Casimir inequalities for a spin-1 Heisenberg strip with three sites and three squares per cell

Each cell n ∈ ℤ has spins aₙ, bₙ and cₙ of length 1 (ħ = 1), and

H = Σₙ [aₙ·bₙ + aₙ·cₙ + bₙ·bₙ₊₁ + bₙ·cₙ₊₁ + cₙ·bₙ₊₁].

Bound the ground-state energy per cell, e, in exact rationals by adding angular momenta.

Bounds and percentage ranges are rounded outwards (lower ends down, upper ends up). The gap and percentages come from the printed bounds.

Averaged over n, let x = ⟨aₙ·bₙ⟩, y = ⟨aₙ·cₙ⟩, z = ⟨bₙ·bₙ₊₁⟩ and u = ⟨bₙ·cₙ₊₁ + cₙ·bₙ₊₁⟩/2, so that e = x + y + z + 2u. A block here is two groups of spins, with one coupling inside each and one between them. The pairs in a group of total length A add up to [A(A + 1) − Σs(s + 1)]/2, and groups of lengths A ≥ B have a scalar product in [−B(A + 1), AB]. A block's lowest level, averaged over its images under the lattice's symmetries, is a linear inequality on the means, and a linear program combines these.

Single bonds give x ≥ −2, y ≥ −2, z ≥ −2 and u ≥ −2, so e ≥ −2 − 2 − 2 − 4 = −10.

Blocks of three spins:
- a₁·(b₁ + c₁) ≥ −1×(2 + 1), so x + y ≥ −3 (the last optimum had −4).
- b₂·(b₁ + b₃) ≥ −1×(2 + 1), so z ≥ −3/2 (was −2).
- c₂·(b₁ + b₃) ≥ −1×(2 + 1), so u ≥ −3/2 (was −2).
Then e = (x + y) + z + 2u ≥ −3 − 3/2 − 3 = −15/2 = −7.5. An optimal point is x = −3/2, y = −3/2, z = −3/2, u = −3/2.

Blocks of four spins:
- b₂·(b₁ + a₂ + b₃) ≥ −1×(3 + 1), so x + 2z ≥ −4 (was −9/2).
- b₂·(c₁ + a₂ + c₃) ≥ −1×(3 + 1), so x + 2u ≥ −4 (was −9/2).
- c₂·(b₁ + a₂ + b₃) ≥ −1×(3 + 1), so y + 2u ≥ −4 (was −9/2).
Then e = (1/4)(x + y) + (1/2)(x + 2z) + (1/4)(x + 2u) + (3/4)(y + 2u) ≥ −3/4 − 2 − 1 − 3 = −27/4 = −6.75. An optimal point is x = −3/2, y = −3/2, z = −5/4, u = −5/4.

Blocks of five spins:
- b₂·(b₁ + c₁ + a₂ + b₃) ≥ −1×(4 + 1), so x + 2z + u ≥ −5 (was −21/4).
- b₂·(c₁ + a₂ + b₃ + c₃) ≥ −1×(4 + 1), so x + z + 2u ≥ −5 (was −21/4).
Then e = (2/5)(x + y) + (2/5)(x + 2z + u) + (1/5)(x + z + 2u) + (3/5)(y + 2u) ≥ −6/5 − 2 − 1 − 12/5 = −33/5 = −6.6. An optimal point is x = −7/5, y = −8/5, z = −6/5, u = −6/5.

Blocks of six spins:
- b₂·(b₁ + c₁ + a₂ + b₃ + c₃) ≥ −1×(5 + 1), so x + 2z + 2u ≥ −6 (was −31/5).
Then e = (1/2)(x + y) + (1/2)(x + 2z + 2u) + (1/2)(y + 2u) ≥ −3/2 − 3 − 2 = −13/2 = −6.5. An optimal point is x = −1, y = −2, z = −3/2, u = −1.

All two-group blocks of up to six among nine consecutive spins (ordered a₁, b₁, c₁, a₂, …), with 18 unknowns, stay at −13/2.

From above, take products of blocks in which two groups at full length are coupled to their least total spin. The projection theorem gives the moments, and a bond between blocks has their product. Periods of 1, 2 and 3 cells were searched.
- Single spins, repeated every two cells: point a₁, b₂, c₂ up and b₁, c₁, a₂ down. Then x = −1, y = −1, z = −1 and u = −1, so e ≤ −5.
- Pairs: nothing lower was found.
- Up to five spins: nothing lower was found.

Numerically, weighted clusters of 8 spins certify e ≥ −6.227 (0.2 s for the best cluster tried), and a matrix-product state of bond dimension 32 certifies e ≤ −5.991 (2 s). The gap between the rational bounds −13/2 and −5 is 1.50, about 25% of |e| ≈ 5.991. By the numerical bounds, the rational lower bound's own error is 18 to 34% of that gap.

The matrix-product state has x = −1.2361, y = −1.4437, z = −1.0766 and u = −1.1177 (uncertified). Its excess over −13/2, which includes its own error, is the sum of each inequality's slack times its multiplier:

inequality | slack | multiplier | product
x + y ≥ −3 | 0.3202 | 1/2 | 0.1601
x + 2z + 2u ≥ −6 | 0.3753 | 1/2 | 0.1877
y + 2u ≥ −4 | 0.3209 | 1/2 | 0.1605

These products, from the rounded means, add up to 0.5083.

With coupling J on the u bonds, e = x + y + z + 2Ju. The inequalities above give:

J | optimal x, y, z, u | e ≥
0 to 1 | −1, −2, −3/2, −1 | −9/2 − 2J
1 to 2 | −3/2, −3/2, −1, −5/4 | −4 − (5/2)J
2 to 4 | −1, −1, −1, −3/2 | −3 − 3J